Temple and Schur bounds for Fe₅ as a square pyramid

All 5 sites are Fe³⁺ (s = 5/2). H = Σ J Sᵢ·Sⱼ over 8 bonds (model values, cm⁻¹):
J = 50 on 1–2, 1–4, 2–3, 3–4
J = 20 on 1–5, 2–5, 4–5
J = 15 on 3–5
Bound E(S), the lowest energy of total spin S, and find the ground state's spin.

Bounds are rounded outwards (lower ones down, upper ones up), and the squared elements w and the terms of Schur's sum are rounded up. Errors and differences come from the printed numbers.

With S(…) summing spins, H is H₀ = 50 S(1,3)·S(2,4) + 20 S(1,2,3,4)·S₅ plus V = −5 S₃·S₅. If S(1,3), S(2,4) and S(1,2,3,4) have spins a, b and c, H₀ has Kambe's levels ε = −25 a(a+1) − 25 b(b+1) + 15 c(c+1) + 10 S(S+1) − 87.5. Also −5 S₃·S₅ ≥ −5×(5/2)×(5/2) = −31.25.

By Weyl, a sector's nth level is at least its nth ε − 31.25; ρ is this bound for n = 2. Its first Kambe state has ⟨H⟩ = η ≥ E, where each bond of V adds J × projection factors × the dot product of the groups it joins. V's squared elements w to other states follow from 6j symbols, and only nonzero ones are listed. Temple gives E ≥ η − Σw/(ρ − η) if η < ρ. The Schur complement gives E ≥ L if L < ρ and Σ w/(ε − 31.25 − L) ≤ η − L.

S = 3/2, 84 multiplets: (a, b, c) = (5, 5, 1) at ε = −1520, (5, 5, 2) at −1460, (5, 5, 3) at −1370, (4, 5, 1) at −1270, …
  η = −1520 − 5×(1/4)×(−7/2) = −1515.625, and ρ = −1491.25.
  To (5, 5, 2) at −1460: w = 5²×2457/320 < 192
  To (4, 5, 1) at −1270: w = 5²×147/32 < 114.9
  To (4, 5, 2) at −1210: w = 5²×63/80 < 19.69
  Temple: E ≥ −1515.625 − 326.59/24.375 ≥ −1529.03.
  Schur: L = −1522.39 works, as 192/31.14 + 114.9/221.14 + 19.69/281.14 ≤ 6.166 + 0.52 + 0.071 = 6.757 ≤ 6.765.

S = 5/2, 111 multiplets: (a, b, c) = (5, 5, 0) at ε = −1500, (5, 5, 1) at −1470, (5, 5, 2) at −1410, (5, 5, 3) at −1320, …
  η = −1500 + 0 = −1500, and ρ = −1501.25.
  To (5, 5, 1) at −1470: w = 5²×175/8 < 546.9
  To (4, 5, 1) at −1220: w = 5²×175/48 < 91.15
  Temple fails, as η ≥ ρ.
  Schur: L = −1524.19 works, as 546.9/22.94 + 91.15/272.94 ≤ 23.841 + 0.334 = 24.175 ≤ 24.19.

S = 1/2, 45 multiplets: (a, b, c) = (5, 5, 2) at ε = −1490, (5, 5, 3) at −1400, (4, 5, 2) at −1240, (5, 4, 2) at −1240, …
  η = −1490 − 5×(1/4)×(−7) = −1481.25, and ρ = −1431.25.
  To (5, 5, 3) at −1400: w = 5²×7/4 = 43.75
  To (4, 5, 2) at −1240: w = 5²×637/108 < 147.5
  To (4, 5, 3) at −1150: w = 5²×7/54 < 3.241
  Temple: E ≥ −1481.25 − 194.491/50 ≥ −1485.14.
  Schur: L = −1482.81 works, as 43.75/51.56 + 147.5/211.56 + 3.241/301.56 ≤ 0.849 + 0.698 + 0.011 = 1.558 ≤ 1.56.

Diagonalization certifies −1519.1619 ≤ E(3/2) ≤ −1519.1618. Errors from that upper end, relative to η − E ≈ −1515.625 + 1519.1618 = 3.5368, with Schur and Ritz keeping the lowest Kambe states exactly:
  Weyl: ≥ −1551.25 (907%)
  Temple: ≥ −1529.03 (279%)
  1 state: ≥ −1522.39 (91%), ≤ −1515.625 (100%)
  2 states: ≥ −1519.222 (1.7%), ≤ −1518.55 (17%)
  3 states: ≥ −1519.205 (1.2%), ≤ −1518.60 (16%)
  5 states: ≥ −1519.1626 (0.023%), ≤ −1519.150 (0.33%)
  10 states: ≥ −1519.1619 (<0.01%), ≤ −1519.1612 (0.017%)
Second-order perturbation theory, −1515.625 − 192/60 − 114.9/250 − 19.69/310 ≈ −1519.35, is too low by 5.3% of η − E.

For other spins Weyl gives E(7/2) ≥ −1431.25 from (5, 5, 1), E(9/2) ≥ −1281.25 from (5, 5, 2), E(11/2) ≥ −1081.25 from (5, 5, 3), and no less for the rest. That leaves S = 3/2 and 5/2 open. With every sector diagonalized, E(3/2) ≤ −1519.1618 and any other spin has E ≥ −1513.526, so 3/2 is lowest, by at least 5.6358 cm⁻¹.